Moment hierarchy for the spin-1/2 Heisenberg model on a partly diamond-decorated Cairo pentagonal lattice, J = (1, 1, 1)

Spins 1/2 sit on the infinite Cairo pentagonal lattice with each bond of one kind replaced by a bonded pair of sites, each joined to both its ends. Its 2D cell has ten sites (A1, A2, B1 to B4, C1 to C4), and B3(0,−1) is B3 shifted by (0,−1) cells. Each cell's 18 bonds form three symmetry classes:
class 1, J₁ = 1: A1–B1, A1–B2, A1–B3(0,−1), A1–B4(−1,0), A2–B1, A2–B2(1,0), A2–B3, A2–B4(0,1) (original bonds, making a connected net)
class 2, J₂ = 1: B1–C1, B1–C2, B2–C3, B2–C4, B3–C3, B3–C4, B4–C1, B4–C2 (making squares)
class 3, J₃ = 1: C1–C2, C3–C4 (making dimers)
H = Σ J Sᵢ·Sⱼ counts each bond once, with ħ = 1. Bound the ground-state energy per site, e.

Bounds and proved ranges are rounded outwards (lower ends down, upper ends up), and a tiny safety margin can shift even round values. Gaps and percentages come from the printed numbers.

Let c₁, c₂, c₃ be the means of ⟨S·S⟩ over each class. Then e = 0.8 c₁ + 0.8 c₂ + 0.2 c₃. Adding angular momenta shows 4c₁ ≥ −3/2 on a four-arm star (A1, B1, B2, B3(0,−1), B4(−1,0)), 2c₁ + 2c₂ ≥ −3/2 on a four-arm star (B1, A1, A2, C1, C2) and 2c₂ + c₃ ≥ −3/4 on a triangle (B4, C1, C2). Multiplying by 0.1, 0.2 and 0.2 and summing gives e ≥ −0.6000.

Any state bounds e from above. These repeat a unit along the given cell vectors, perhaps with commuting or disjoint gates on top, so that interval arithmetic can evaluate them on the infinite lattice.
optimized unit | repeated by | e ≤
ten unentangled spins | (1,0) (0,1) | −0.35 + 10⁻⁶
ten spins with 18 commuting gates exp(−iθSᶻSᶻ), one a bond, in local axes | (1,0) (0,1) | −0.4840
two 10-site clusters | (1,0) (0,2) | −0.4773
two 10-site clusters joined by three 4-site gates | (1,0) (0,2) | −0.5004

The matrix ⟨P†Q⟩ over any list of operators is positive semidefinite in every state. A ground state averaged over symmetries keeps its energy, so entries can be equated under translations and 16 point operations, and many vanish or coincide by spin symmetries and time reversal. Optimizing over the remaining entries, or moments, is a semidefinite program, whose dual certificate is verified in interval arithmetic. Lists are centred on A1, B1 and C1, with 1 included, and reach is the sum of an operator's sites' distances from the centre, in bonds. For example, with A1, B1, B2 as sites 0 to 2, the matrix's real part, summed over components, includes
P \ Q | S₀ | S₁ | S₂ | iS₀×S₁ | iS₀×S₂
S₀ | 3/4 | c₁ | c₁ | −c₁ | −c₁
S₁ | c₁ | 3/4 | ⟨S₁·S₂⟩ | c₁ | 0
S₂ | c₁ | ⟨S₁·S₂⟩ | 3/4 | 0 | c₁
iS₀×S₁ | −c₁ | c₁ | 0 | 3/8 − (1/2)c₁ | (1/2)⟨S₁·S₂⟩
iS₀×S₂ | −c₁ | 0 | c₁ | (1/2)⟨S₁·S₂⟩ | 3/8 − (1/2)c₁

rung | operators added (how many at each centre) | moments | e ≥ | relative gap to −0.5004 | uncertified c₁, c₂, c₃ | seconds
1 | Sᵢ to reach 1 (5+5+4) | 8 | −1.0501 | 110% | −0.75, −0.75, 0.75 | <0.1
2 | Sᵢ to reach 4 (53+43+42) | 99 | −1.0501 | 110% | −0.75, −0.75, 0.75 | <0.1
3 | Sᵢ·Sⱼ on bonds to reach 6 (40+38+21) | 206 | −0.6992 | 40% | −0.50, −0.37, −0.004 | 0.1
4 | Sᵢ×Sⱼ on bonds to reach 6 (40+38+21) | 403 | −0.5490 | 9.7% | −0.33, −0.33, −0.09 | 0.3
5 | rank-2 SᵢSⱼ on bonds to reach 6 (40+38+21) | 403 | −0.5463 | 9.2% | −0.33, −0.37, 0.07 | 0.4
6 | products of spins two steps apart to reach 3 (54+36+27) | 816 | −0.5314 | 6.2% | −0.33, −0.35, 0.07 | 0.9
7 | three-spin products to reach 4 (72+60+48) | 1281 | −0.5198 | 3.9% | −0.31, −0.39, 0.22 | 2
8 | Sᵢ×Sⱼ on bonds to reach 11 (156+152+137); products of spins two steps apart to reach 4 (150+129+75); three-spin products to reach 5 (120+84+56) | 4477 | −0.5171 | 3.3% | −0.31, −0.40, 0.24 | 50
Rank 2 is the symmetric traceless part of the tensor product, and pairs two steps apart get all three products. Three-spin products live on connected triples, as Sᵢ(Sⱼ·Sₖ) and Sᵢ·(Sⱼ×Sₖ). The levels of a three-arm star require 2c₁ + c₂ ≥ −1.25, but rungs 1, 2 and 3 have −2.25, −2.25 and −1.37. Rung 4 has −0.99.

Starting from rung 7's −0.5198, each group of operators is either dropped or extended by one shell, and the extensions' gains were used to choose rung 8:
operators | e ≥ if dropped | next reach (how many) | moments | e ≥ if extended
Sᵢ | −0.5261 | 5 (73+73+62) | 1615 | −0.5198
Sᵢ·Sⱼ on bonds | −0.5198 | 7 (68+62+49) | 1462 | −0.5198
Sᵢ×Sⱼ on bonds | −0.5288 | 7 (68+62+49) | 1633 | −0.5187
rank-2 SᵢSⱼ on bonds | −0.5198 | 7 (68+62+49) | 1814 | −0.5198
products of spins two steps apart | −0.5212 | 4 (150+129+75) | 2111 | −0.5187
three-spin products | −0.5314 | 5 (120+84+56) | 2060 | −0.5192
Dropping three-spin products costs most, 0.0116 or 60% of that rung's gap. Adding Sᵢ·Sⱼ on bonds gained 0.3509 at first, but none of that is lost by dropping them now.

Rung 8 raises the −0.6000 worked out above to −0.5171, with a separate certificate that isn't printed. So −0.5171 ≤ e ≤ −0.5004, which is 0.1504 to 0.1671 below the unentangled state's −0.35. Diagonalizing 20 sites with periods (1,1) (1,−1) gives an uncertified −0.5136. Minimizing and maximizing a mean under rung 7 and e ≤ −0.5004 bounds it too.
symmetry-averaged mean | rung 8, uncertified | best trial state | proved range
c₁ | −0.308 | −0.283 | −0.358 to −0.237
c₂ | −0.397 | −0.405 | −0.450 to −0.213
c₃ | 0.235 | 0.250 | ≥ −0.262
S·S on A1–C1 (2 steps) | 0.203 | not run | 0.073 to 0.236
S·S on A1–A2 (2 steps) | 0.201 | not run | 0.056 to 0.247
S·S on A1–B3 (3 steps) | −0.175 | not run | −0.279 to −0.003
S·S on A1–B1(0,−1) (3 steps) | −0.156 | not run | not run
S·S on A1–A1(1,0) (4 steps) | 0.200 | not run | not run

At other values of the spin S, rung 7 and a state with commuting gates, its repeating unit and angles chosen afresh for each row, give these bounds, beside the rung's uncertified means, all divided by S²:
S | e/S² ≥ | e/S² ≤ | relative gap | c₁ | c₂ | c₃ | S·S on A1–C1
1 | −1.7376 | −1.6506 | 5.3% | −1.13 | −1.08 | 0.18 | 0.73
3/2 | −1.6155 | −1.5633 | 3.3% | −1.08 | −1.06 | 0.48 | 0.82
2 | −1.5580 | −1.5210 | 2.4% | −1.06 | −1.04 | 0.62 | 0.86
5/2 | −1.5246 | −1.4961 | 1.9% | −1.05 | −1.03 | 0.70 | 0.89
3 | −1.5028 | −1.4797 | 1.6% | −1.04 | −1.03 | 0.76 | 0.91